Ground-state conditions on ⟨Z⟩ for the spin-1/2 XXZ model in a field on the plaquette square lattice, J = (1, 0.5), Δ = 0.5, h = 2

Spins 1/2 with Pauli matrices X, Y, Z sit on the infinite plaquette square lattice. Its 2D cell has four sites (A1 to A4), and A2(0,−1) is A2 shifted by (0,−1) cells. Each cell's eight bonds form two symmetry classes:
class 1, J₁ = 1: A1–A2, A1–A4, A2–A3, A3–A4 (making squares)
class 2, J₂ = 0.5: A1–A2(0,−1), A1–A4(−1,0), A2–A3(−1,0), A3–A4(0,1) (making squares)
H = Σ J (XᵢXⱼ + YᵢYⱼ + Δ ZᵢZⱼ) − h Σ Zᵢ counts each bond once, with Δ = 0.5 and h = 2. Bound m, the mean of ⟨Z⟩ over the sites, from both sides, for every periodic state that has the least energy per site, e.

Bounds and ranges are rounded outwards (lower ends down, upper ends up), and a tiny safety margin can shift even round values. Widths and percentages come from the printed numbers.

Let t₁, t₂ be the means of ⟨XX + YY⟩ over each class, z₁, z₂ those of ⟨ZZ⟩ over each class and m that of ⟨Z⟩ over the sites. Then e = t₁ + 0.5 t₂ + 0.5 z₁ + 0.25 z₂ − 2m. Averaged over spin rotations about z, a bond has ⟨XX⟩ = ⟨YY⟩ = t/2. A ground state is stationary, ⟨[H, O]⟩ = 0 for any local O. It is also stable, ⟨P†[H, P]⟩ ≥ 0, as no local operator P can lower its energy (Bratteli–Kishimoto–Robinson). Both conditions are linear in the state, so they survive averaging over symmetries.

Call A1 site 0 and its neighbours A2, A4, A2(0,−1), A4(−1,0) sites 1 to 4. Then
  [H, X₀]/2i = −2Y₀ + 0.5 Y₀Z₁ + 0.5 Y₀Z₂ + 0.25 Y₀Z₃ + 0.25 Y₀Z₄ − Z₀Y₁ − Z₀Y₂ − 0.5 Z₀Y₃ − 0.5 Z₀Y₄
  [H, Y₀]/2i = 2X₀ − 0.5 X₀Z₁ − 0.5 X₀Z₂ − 0.25 X₀Z₃ − 0.25 X₀Z₄ + Z₀X₁ + Z₀X₂ + 0.5 Z₀X₃ + 0.5 Z₀X₄
For P = aX₀ + ibY₀, stability reads a²(2m − z₁ − 0.5 z₂ − t₁ − 0.5 t₂) + 2ab(−2 + 1.5 m) + b²(2m − z₁ − 0.5 z₂ − t₁ − 0.5 t₂) ≥ 0 for all real a and b. In particular a = ±b gives 7m − 2z₁ − z₂ − 2t₁ − t₂ − 4 ≥ 0 and m − 2z₁ − z₂ − 2t₁ − t₂ + 4 ≥ 0.

Any state bounds e from above. These repeat a unit along the given cell vectors, perhaps with commuting or disjoint gates on top, so that interval arithmetic can evaluate them on the infinite lattice.
optimized unit | repeated by | e ≤
four unentangled spins | (1,0) (0,1) | −1.9444
four spins with 8 commuting gates exp(−iθSᶻSᶻ), one a bond, in local axes | (1,0) (0,1) | −2.1335
one 16-site cluster | (2,0) (0,2) | −2.1552
one 16-site cluster joined by three 4-site gates | (2,0) (1,−2) | −2.1746

The matrix ⟨P†Q⟩ over any list of operators is positive semidefinite in every state. A ground state averaged over symmetries keeps its energy, so entries can be equated under translations and 8 point operations, and many vanish or coincide by spin symmetries and time reversal. Optimizing over the remaining entries, or moments, is a semidefinite program, whose dual certificate is verified in interval arithmetic. The list is centred on A1, with 1 included, and reach is the sum of an operator's sites' distances from the centre, in bonds. This positivity uses X, Y, Z to reach 3 (75); H's own bond strings to reach 3 (48); other Pauli strings on bonds to reach 3 (96); products of spins two steps apart to reach 2 (126). Stability uses X, Y, Z to reach 2 (39); bond strings to reach 1 (36). The equations come from those short products O of two listed operators whose commutator needs no new moment. Each row minimizes and maximizes m, and also e where no trial energy is assumed.
row | constraints | moments | equations | m | width, of the possible 2 | e | seconds for m
1 | positivity, and e at most the unentangled state's | 1240 | 0 | 0.005 to 0.682 | 34% | ≥ −2.2425 | 3
2 | positivity, and e at most the best trial state's | 1240 | 0 | 0.170 to 0.497 | 16% | ≥ −2.2425 | 3
3 | positivity and stationarity, with no trial state | 1240 | 49 | −1.000 to 1.000 | 100% | −2.2416 to 2.7501 | 2
4 | row 3, and stability for P on one site | 1240 | 49 | −0.052 to 1.000 | 53% | −2.2416 to −1.2499 | 3
5 | row 3, and stability for sums of one-site operators | 1240 | 49 | 0.028 to 0.744 | 36% | −2.2416 to −1.2499 | 3
6 | row 5, with bond strings in those sums | 1240 | 49 | 0.088 to 0.660 | 29% | −2.2416 to −1.3930 | 3
7 | row 6 without stationarity | 1240 | 0 | 0.061 to 0.661 | 30% | −2.2425 to −1.3896 | 3
8 | row 6, and e at most the best trial state's | 1240 | 49 | 0.207 to 0.477 | 14% | ≥ −2.2416 | 3
9 | row 8 with longer lists | 3321 | 121 | 0.224 to 0.457 | 12% | ≥ −2.2325 | 43

Row 9 takes H's own bond strings to reach 5 (108); three-spin products to reach 2 (162) for positivity and X, Y, Z to reach 3 (75) for stability. The trial energy alone (row 2) leaves a window of 0.327, stability and stationarity alone (row 6) leave 0.572, and together (row 8) they leave 0.27. With no wavefunction at all, the conditions prove e ≤ −1.3930, which is weaker than even the unentangled state.

The rows' certificates aren't printed. Row 9 gives the best lower bound on e, and a trial state the best upper one. So −2.2325 ≤ e ≤ −2.1746, which is 0.2302 to 0.2881 below the unentangled state's −1.9444. Diagonalizing 16 sites with periods (2,0) (0,2) gives an uncertified −2.2226.
The result is 0.224 ≤ m ≤ 0.457, from row 9. The unentangled state has 0.444, and the best trial state has 0.347. Row 8 also bounds other symmetry-averaged means:
mean | proved range
t₁ | −1.205 to −0.885
t₂ | −0.980 to −0.573
z₁ | −0.314 to 0.055
XX on A1–A3 (2 steps apart) | 0.332 to 0.504
XX on A1–A3(−1,0) (2 steps apart) | 0.251 to 0.460
XX on A1–A2(1,0) (3 steps apart) | −0.453 to −0.185

At other fields, row 6 needs no trial state to give:
h | m | e | width of e's range, relative to its lower end
0.5 | −0.165 to 0.345 | −1.9509 to −0.7314 | 63%
1 | −0.089 to 0.448 | −2.0046 to −0.8668 | 57%
1.5 | −0.022 to 0.555 | −2.1002 to −1.0786 | 49%
2.5 | 0.242 to 0.762 | −2.4322 to −1.7972 | 26%
3 | 0.385 to 0.855 | −2.6742 to −2.2646 | 15%
4 | 0.687 to 1.000 | −3.3252 to −3.2499 | 2.3%